Pairing of 8 active neutrons in the orbits above ¹³²Sn: quasi-spin bounds

Above a frozen core, the model keeps six levels (f7/2, p3/2, p1/2, h9/2, f5/2, i13/2) at ε = 0, 0.9, 1.4, 1.6, 2, 2.7 MeV, with room for Ω = 4, 2, 1, 5, 3, 7 time-reversed pairs. All 8 neutrons are paired (seniority 0). With p_j pairs in level j, and S₊ = Σ S_j₊ creating a pair in any state,
H = 1.8 p₂ + 2.8 p₃ + 3.2 p₄ + 4 p₅ + 5.4 p₆ − G S₊S₋, G = 0.3 MeV.
Bound the lowest energy E in this sector.

Bounds are rounded outwards (lower ones down, upper ones up), and the terms that go into them to the safe side. Gaps come from the printed numbers, unless stated otherwise.

The levels are quasi-spins 2, 1, 1/2, 5/2, 3/2, 7/2, with S_j₊S_j₋ = p_j(Ω_j − p_j + 1). The Fermi sea p = (4, 0, 0, 0, 0, 0) gives E ≤ 0 − 0.3·(4·1) = −1.2. The total quasi-spin is ≤ 11, so its Casimir gives S₊S₋ ≤ 4·19 = 76 and E ≥ 0 − 0.3·76 = −22.8. The state φ that attains 76 fills each level to 2/11, and has energy (2/11)·72.2 − 22.8 ≤ −9.67.

Schur complement. The state φ draws 4 of 22 places without replacement, so its energy variance is (4·18/21)·[317.64/22 − (72.2/22)²] ≤ 12.576. Orthogonal to φ the quasi-spin is ≤ 10, so S₊S₋ ≤ 3·18 and H ≥ 0 − 0.3·54 = −16.2. With φ's energy rounded down, the lower root of (−9.673 − E)(−16.2 − E) = 12.576 gives E ≥ −17.76.

Cooper pairs as bosons. Since p_j ≥ S_j₊S_j₋/Ω_j, Cauchy–Schwarz shows that each pair has at least the energy z, for any z < 0 with G Σ Ω_j/(2ε_j − z) ≤ 1. At z = −3.952 that sum is 0.3·(4/3.952 + 2/5.752 + 1/6.752 + 5/7.152 + 3/7.952 + 7/9.352) < 1, so E ≥ 4·(−3.952) ≥ −15.81.

Two-level pieces. Write H as a sum of five pieces, each with one step of the spectrum and a share of G, so that E is at least the sum of their minima. With q pairs above level k, a piece is tridiagonal in q, for two quasi-spins that Perron–Frobenius makes maximal.
k | piece | quasi-spins | q | lowest ≥
1 | 1.8 q − 0.111 S₊S₋ | 2, 9 | 0 to 4 | −3.453
2 | 1 q − 0.066 S₊S₋ | 3, 8 | 0 to 4 | −2.666
3 | 0.4 q − 0.027 S₊S₋ | 7/2, 15/2 | 0 to 4 | −1.188
4 | 0.8 q − 0.042 S₊S₋ | 6, 5 | 0 to 4 | −2.252
5 | 1.4 q − 0.054 S₊S₋ | 15/2, 7/2 | 0 to 4 | −3.168
Piece 1 has diagonal (−0.444, −0.864, −0.84, −0.372, 0.54) and off-diagonal −0.111·(√72, √204, √288, √240). Shifted by 3.453, its pivots are 3.01, 2.29, 1.52, 0.743, 0.010 > 0.
Piece 2 has diagonal (−0.792, −0.848, −0.64, −0.168, 0.568) and off-diagonal −0.066·(√192, √360, √420, √312). Shifted by 2.666, its pivots are 1.87, 1.37, 0.883, 0.426, 0.040 > 0.
Piece 3 has diagonal (−0.432, −0.41, −0.28, −0.042, 0.304) and off-diagonal −0.027·(√240, √420, √468, √336). Shifted by 1.188, its pivots are 0.756, 0.547, 0.348, 0.165, 0.0084 > 0.
Summing all five, E ≥ −12.73.

Barta. No off-diagonal element of H is positive, so E is at least the least local energy Hψ/ψ of any ψ > 0. With the amplitude Π x_j^p_j on each placement of the 4 pairs, Hψ/ψ = Σ 2ε_j p_j − G[4 + (Σ p_j/x_j)(Σ (Ω_j − p_j) x_j)]. For x = 1, 0.684, 0.586, 0.552, 0.497, 0.422, the five lowest of the 98 fillings p and the highest are
(0, 0, 0, 0, 0, 4): 21.6 − 0.3·(4 + 9.47868·11.471) ≥ −12.219
(0, 0, 0, 4, 0, 0): 12.8 − 0.3·(4 + 7.2464·10.951) ≥ −12.207
(0, 2, 0, 2, 0, 0): 10 − 0.3·(4 + 6.5472·10.687) ≥ −12.191
(4, 0, 0, 0, 0, 0): 0 − 0.3·(4 + 4·9.159) ≥ −12.191
(0, 0, 1, 3, 0, 0): 12.4 − 0.3·(4 + 7.1413·10.917) ≥ −12.189
(2, 0, 0, 0, 0, 2): 10.8 − 0.3·(4 + 6.73934·10.315) ≥ −11.255
So E ≥ −12.219.

The projected BCS state (S₁₊ + 0.71 S₂₊ + 0.6 S₃₊ + 0.56 S₄₊ + 0.5 S₅₊ + 0.42 S₆₊)⁴|0⟩/4! has a squared norm of about 170, the t⁴ coefficient of (1 + t)⁴ (1 + 0.5041 t)² (1 + 0.36 t) (1 + 0.3136 t)⁵ (1 + 0.25 t)³ (1 + 0.1764 t)⁷. It has ⟨p⟩ ≈ 1.55, 0.466, 0.176, 0.778, 0.381, 0.645 and, from unrounded values, Σ 2ε_j⟨p_j⟩ ≤ 8.83078 and ⟨S₊S₋⟩ ≥ 68.58859, so E ≤ 8.83078 − 0.3·68.58859 ≤ −11.7457. Barta's least and greatest local energies Hψ/ψ for a converged ψ > 0 (98 components, 20 ms) give −11.7480 ≤ E ≤ −11.7479, with ⟨p⟩ ≈ 1.55, 0.463, 0.175, 0.785, 0.383, 0.644. That upper bound is a gain of 10.5479 MeV on the sea, of which this projected state misses 0.021%.

The column G = 0.3 gives the gap from each lower bound above to −11.7479, as a share of that gain. The other two use their own gains, and retuned, unrounded bounds.
method | G = 0.075 | G = 0.3 | G = 1.2 | time
Casimir | 2518% | 105% | 17% | <1 ms
Schur | 2206% | 57% | 0.54% | <1 ms
bosons | 30% | 39% | 9.7% | 0.1 s
two-level pieces | 181% | 9.3% | 0.36% | 90 ms
Barta | 189% | 4.5% | 0.12% | 40 ms